Choosing moments to bound the energy of tetravinylethylene in the Hubbard model

The molecule is C₁₀H₁₂, with the SMILES C=CC(C=C)=C(C=C)C=C. Its 10 carbons, numbered in that order, have one π orbital each, and the nine bonds are 1–2–3–4–5, 6–7–8, 9–10, 3–6 and 6–9. The Hamiltonian is H = −t Σ hᵢⱼ + U Σ nᵢ↑nᵢ↓, where hᵢⱼ = Σσ (c†ᵢσ cⱼσ + h.c.) hops along a bond. Here t = 1 and U = 1.5, so energies are in units of t.

E₀ is the lowest energy of this finite lattice model with 10 π electrons. Which of 11 families of constraints raise a lower bound on it most?

Bounds are rounded outwards (lower ones down, upper ones up). Unless stated otherwise, gaps and percentages come from the printed numbers.

The Hückel levels are ±2.170, ±1.481, ±1 (twice) and ±0.311, so 10 free electrons close a shell below a gap of 0.622, at a total of −11.92. With the interaction, the best determinant found, which breaks spin symmetry with |n↑ − n↓| up to 0.17, gives E₀ ≤ −8.1760, and a Lanczos vector of spin 0 over 63,504 determinants gives E₀ ≤ −8.6900. Their difference, 0.5140, serves as the correlation energy.

A ground state makes the matrix ⟨A†B⟩ positive semidefinite for A, B in any list of operators, and has ⟨A†(Σnᵢ − 10)⟩ = 0, so the least ⟨H⟩ under these conditions is a lower bound. The first list has 1, cᵢσ, nᵢ, nᵢ↑nᵢ↓, cᵢ↑cᵢ↓, the spins Sᵢ and their adjoints. Averaging over spin rotations, particle–hole conjugation and the eight permutations of the atoms that preserve H leaves 58 unknown moments, and the bound is −11.9248, which up to rounding is no better than dropping the interaction. No state has the optimal moments found. They make atom 2 empty, single and double with probabilities p₀ = 0.000, p₁ = 1.000 and p₂ = 0.000, for which Cauchy–Schwarz limits √(⟨h₁₂⟩² + ⟨h₂₃⟩²) to √(8p₁)(√p₀ + √p₂) = 0.00, yet they have √(1.758² + 0.905²) = 1.98.

At atom 3 the equations of motion are
  [c₃↑, H] = −c₂↑ − c₄↑ − c₆↑ + 1.5n₃↓c₃↑,
  [n₃↓c₃↑, H] = 1.5n₃↓c₃↑ − (n₃↓c₂↑ − S⁻₃c₂↓ + c†₂↓c₃↑c₃↓) − (n₃↓c₄↑ − S⁻₃c₄↓ + c†₄↓c₃↑c₃↓) − (n₃↓c₆↑ − S⁻₃c₆↓ + c†₆↓c₃↑c₃↓).
They suggest some of these 11 candidates, each taken together with adjoints, spin-rotated images and i ↔ j:
- Hubbard operators: nᵢ↓cᵢ↑ on the 10 atoms
- hops: Σσ c†ᵢσ cⱼσ on the 9 bonds
- spin-flip hops: c†ᵢ↑cⱼ↓ on the 9 bonds
- spin-dressed electrons: Sᶻᵢcⱼ↑ + S⁻ᵢcⱼ↓ on the 9 bonds
- pair-dressed holes: c†ⱼ↓cᵢ↑cᵢ↓ on the 9 bonds
- spin-3/2 operators: S⁺ᵢcⱼ↓ on the 9 bonds
- distant spin dressings: Sᶻᵢcₖ↑ + S⁻ᵢcₖ↓ on the 10 pairs i, k two bonds apart
- distant pairs: cᵢσ cₖσ′ on the 10 pairs i, k two bonds apart
- three-site operators: the spin-½ parts of c†cc, one factor per atom, on the 10 connected triples
- three-site density matrices: ρ ⪰ 0 on the 10 connected triples
- stationarity conditions: ⟨[H, A†B]⟩ = 0, true of any eigenstate, for A and B of the form cᵢ↑ or nᵢ↓cᵢ↑

Each round tries every candidate left. The table gives the share of the remaining gap that it closes, and the best is kept. A row ends when its family is kept. We stop after six rounds. Figures for sets whose bounds aren't printed use unrounded values.

candidate | round 1 | round 2 | round 3 | round 4 | round 5 | round 6
Hubbard operators | 92%
hops | 52% | 0% | 0% | 0% | 14% | 25%
spin-flip hops | 17% | 0% | 4% | 4% | 1% | 1%
spin-dressed electrons | 0% | 58%
pair-dressed holes | 60% | 16% | 14% | 9% | 23%
spin-3/2 operators | 0% | 0% | 24% | 0.4% | 0.1% | 0%
distant spin dressings | 0% | 39% | 50%
distant pairs | 0% | 0% | 1% | 0% | 7% | 1%
three-site operators | 0% | 20% | 45% | 43%
three-site density matrices | 79% | 30% | 32% | 20% | 20% | 43%
stationarity conditions | 0% | 0% | 1% | 1% | 21% | 15%

round | added | moments | largest block | seconds for the kept set | E₀ ≥ | gap/correlation energy
1 | Hubbard operators | 73 | 6 | 0.05 | −8.9569 | 52%
2 | spin-dressed electrons | 115 | 11 | 0.08 | −8.8020 | 22%
3 | distant spin dressings | 189 | 16 | 0.1 | −8.7457 | 11%
4 | three-site operators | 482 | 31 | 0.6 | −8.7218 | 6.2%
5 | pair-dressed holes | 589 | 36 | 0.9 | −8.7144 | 4.7%
6 | three-site density matrices | 635 | 36 | 1.0 | −8.7039 | 2.7%

The spin-dressed electrons work together with the Hubbard operators: they raise the bound by under 0.001 in round 1, but by 0.1549 in round 2. Once the Hubbard operators are in, the gain from three-site density matrices falls from 2.567 to 0.080. Leaving one family out of the final set multiplies its gap by 5.9 (Hubbard operators), 3.0 (spin-dressed electrons), 2.1 (distant spin dressings), 2.2 (three-site operators), 1.83 (pair-dressed holes) and 1.76 (three-site density matrices).

Here are some uncertified moments of the optima found, beside the symmetry-averaged trial state's. Spin correlations are left out where the energy needn't fix them yet.

moment | round 1 | round 2 | round 6 | trial state
⟨n₁↑n₁↓⟩ | 0.133 | 0.151 | 0.163 | 0.166
⟨n₂↑n₂↓⟩ | 0.175 | 0.183 | 0.186 | 0.187
⟨n₃↑n₃↓⟩ | 0.163 | 0.185 | 0.200 | 0.203
⟨h₁₂⟩ | 1.606 | 1.636 | 1.660 | 1.672
⟨h₂₃⟩ | 0.950 | 0.915 | 0.881 | 0.871
⟨h₃₆⟩ | 1.069 | 1.160 | 1.233 | 1.248
⟨S₁·S₂⟩ | – | −0.397 | −0.396 | −0.397
⟨S₂·S₃⟩ | – | −0.147 | −0.106 | −0.100
⟨S₃·S₆⟩ | – | −0.223 | −0.211 | −0.210

The mean occupations per one-electron orbital, each rounded on its own, are:

level | round 1 | round 2 | round 6 | trial state
−2.170 | 1.985 | 1.978 | 1.977 | 1.978
−1.481 | 1.969 | 1.964 | 1.962 | 1.962
−1.000 | 1.936 | 1.944 | 1.943 | 1.944
−0.311 | 1.639 | 1.786 | 1.863 | 1.886
0.311 | 0.361 | 0.214 | 0.137 | 0.114
1.000 | 0.064 | 0.056 | 0.057 | 0.056
1.481 | 0.031 | 0.036 | 0.038 | 0.038
2.170 | 0.015 | 0.022 | 0.023 | 0.022

With the multipliers checked in interval arithmetic, the families kept give −8.7039 ≤ E₀ ≤ −8.6900. For other values of U, here is the bracket with the first list and Hubbard operators, and the share of it that one more family closes.

U | 1 | 2 | 4 | 8 | 16
E₀ ≤ | −9.654 | −7.834 | −5.355 | −3.064 | −1.597
E₀ ≥ | −9.795 | −8.231 | −6.105 | −3.873 | −2.149
hops | 0% | 0% | 0% | 0% | 0%
spin-flip hops | 0% | 0% | 0% | 0% | 0%
spin-dressed electrons | 58% | 58% | 57% | 58% | 61%
pair-dressed holes | 18% | 13% | 9% | 5% | 2%
spin-3/2 operators | 0% | 0% | 0% | 0% | 0%
distant spin dressings | 41% | 36% | 29% | 21% | 11%
distant pairs | 0% | 0% | 0% | 0% | 0%
three-site operators | 20% | 19% | 17% | 12% | 6%
three-site density matrices | 22% | 35% | 45% | 52% | 57%
stationarity conditions | 0% | 0% | 0% | 0% | 0%